Rydberg blockade on a 15-site patch of the honeycomb lattice, at detuning Δ = −1

15 atoms sit on a triangular grid of spacing 1 (dots are empty):
 .   .   .   1   .   .
   .   .   2   .   .   .
 .   .   .   3   4   .
   .   5   6   .   .   .
 7   8   .   9  10   .
   .  11  12   .  13  14
 .   .   .  15   .   .
A radius of 1.3 blockades 15 pairs: 1–2, 2–3, 3–4, 3–6, 5–6, 5–8, 6–9, 7–8, 8–11, 9–10, 9–12, 10–13, 11–12, 12–15, 13–14. No such pair may be doubly excited. In units of half the Rabi frequency, H = −Σ σˣᵢ − Δk on the allowed configurations, where k counts excited atoms and Δ = −1. Bound the lowest energy E₀.

Bounds, including those on Hψ/ψ, ⟨k⟩ and the cliques' levels, are rounded outwards (lower ones down, upper ones up). Widths come from the printed bounds.

Keeping the blockade only inside the cliques {1,2}, {3,4}, {5,6}, {7,8}, {9,10}, {11}, {12,15}, {13,14} enlarges the space, which can only lower the energy. Each clique is then a superatom whose drive grows as √size, with lowest level −(−1 + √(1 + 4×2))/2 = −1 and −(−1 + √(1 + 4×1))/2 > −0.619, so E₀ ≥ −7×1 − 0.619 = −7.619.

Off-diagonal elements are ≤ 0, so E₀ ≥ min Hψ/ψ for any ψ > 0 (Barta). The N(k) configurations with k excitations leave at most F(k) atoms free to be excited. Take ψ = 0.53ᵏ. Then Hψ/ψ (last column) is lowest for an excited set that leaves the most free:
k | N | such a set | its free atoms | F | −k/0.53 + k − 0.53F ≥
0 | 1 | {} | {1…15} | 15 | −7.95
1 | 15 | {1} | {3…15} | 13 | −7.78
2 | 90 | {1,4} | {5…15} | 11 | −7.61
3 | 280 | {7,11,15} | {1…6,9,10,13,14} | 10 | −7.97
4 | 490 | {1,7,11,15} | {3,4,5,6,9,10,13,14} | 8 | −7.79
5 | 492 | {1,4,7,11,15} | {5,6,9,10,13,14} | 6 | −7.62
6 | 279 | {1,3,5,7,11,15} | {9,10,13,14} | 4 | −7.45
7 | 84 | {1,3,5,7,9,11,15} | {13,14} | 2 | −7.27
8 | 11 | {1,3,5,7,9,11,13,15} | {} | 0 | −7.1
So this ψ gives E₀ ≥ −7.97. From above, ψ = 0.45ᵏ weights the rows by N×0.2025ᵏ, mostly k = 0 (9.0%), k = 1 (27.5%), k = 2 (33.4%), k = 3 (21.0%), k = 4 (7.4%) and k = 5 (1.5%). The unrounded weights give ⟨k⟩ ≥ 1.956, so E₀ ≤ −(−1 + 2/0.45)⟨k⟩ ≤ −6.73.

Now let ψ be any function of k. Barta gives E₀ ≥ −7.77 if every ratio r(k) = ψ(k+1)/ψ(k) has F(k)r(k) ≤ 7.77 + k − k/r(k−1). Rounding each down:
  r(0) = 7.77/15 → 0.518
  r(1) = (7.77 + 1 − 1/0.518)/13 → 0.5261
  r(2) = (7.77 + 2 − 2/0.5261)/11 → 0.5425
  r(3) = (7.77 + 3 − 3/0.5425)/10 → 0.524
  r(4) = (7.77 + 4 − 4/0.524)/8 → 0.517
  r(5) = (7.77 + 5 − 5/0.517)/6 → 0.5164
  r(6) = (7.77 + 6 − 6/0.5164)/4 → 0.5377
  r(7) = (7.77 + 7 − 7/0.5377)/2 → 0.8757
and finally 7.77 + 8 − 8/0.8757 ≈ 6.6 ≥ 0. This is a tridiagonal eigenproblem with squared off-diagonals (k+1)F(k) = 15, 26, 33, 40, 40, 36, 28, 16. Rayleigh's upper bound replaces F(k) by its mean (k+1)N(k+1)/N(k), giving 15, 2²×90/15 ≈ 24.0, 3²×280/90 ≈ 28.0, 4²×490/280 ≈ 28.0, 5²×492/490 ≈ 25.1, 6²×279/492 ≈ 20.4, 7²×84/279 ≈ 14.8, 8²×11/84 ≈ 8.38.

Or each excited atom brings its own factor:
atoms | neighbours | factor | true occupation ≈
1 | 1: {2} | 0.5 | 0.19
4 | 4: {3} | 0.5 | 0.21
7 | 7: {8} | 0.54 | 0.22
14 | 14: {13} | 0.5 | 0.20
15 | 15: {12} | 0.54 | 0.22
2 | 2: {1,3} | 0.5 | 0.13
5 | 5: {6,8} | 0.5 | 0.17
10 | 10: {9,13} | 0.5 | 0.14
11 | 11: {8,12} | 0.54 | 0.18
13 | 13: {10,14} | 0.5 | 0.11
3 | 3: {2,4,6} | 0.5 | 0.08
6 | 6: {3,5,9} | 0.5 | 0.10
8 | 8: {5,7,11} | 0.44 | 0.06
9 | 9: {6,10,12} | 0.5 | 0.11
12 | 12: {9,11,15} | 0.44 | 0.07
Of the 1742 configurations, none is worse than the first of these three:
  {7,11,15} excited, {1…6,9,10,13,14} free: 3 − 3/0.54 − 10×0.5 ≥ −7.556
  {7,11,14,15} excited, {1…6,9,10} free: 4 − 3/0.54 − 1/0.5 − 8×0.5 ≥ −7.556
  {7,10,11,14,15} excited, {1…6} free: 5 − 3/0.54 − 2/0.5 − 6×0.5 ≥ −7.556
So E₀ ≥ −7.556, against −7.97 with one factor.

Barta's and Rayleigh's bounds, each optimized separately, with parameters counted after symmetry and widths relative to the 6.837 that driving provably gains:
  ψ(k), from the two tridiagonal eigenvalues (8 parameters): [−7.7672, −6.7500], 15%
  a factor per excited atom (15 parameters): [−7.5170, −6.8292], 10%
  × a function of k (22 parameters, 0.1 s): [−7.3013, −6.8303], 6.9%
  × a factor per free atom (32 parameters, 0.4 s): [−6.8925, −6.8368], 0.81%
  × pair factors at distance 2 in the blockade graph (47 parameters, 1 s): [−6.8650, −6.8369], 0.41%
  eigenvector (all 1742 configurations): [−6.8371, −6.8370]

Elsewhere ψ(k) gives [−3.38, −3.23] at Δ = −4, [−11.22, −9.38] at Δ = 0, [−21.86, −19.56] at Δ = 2 and [−160.80, −160.41] at Δ = 20. For large Δ the ends approach −8Δ − 16/Δ and −8Δ − 8.38/Δ.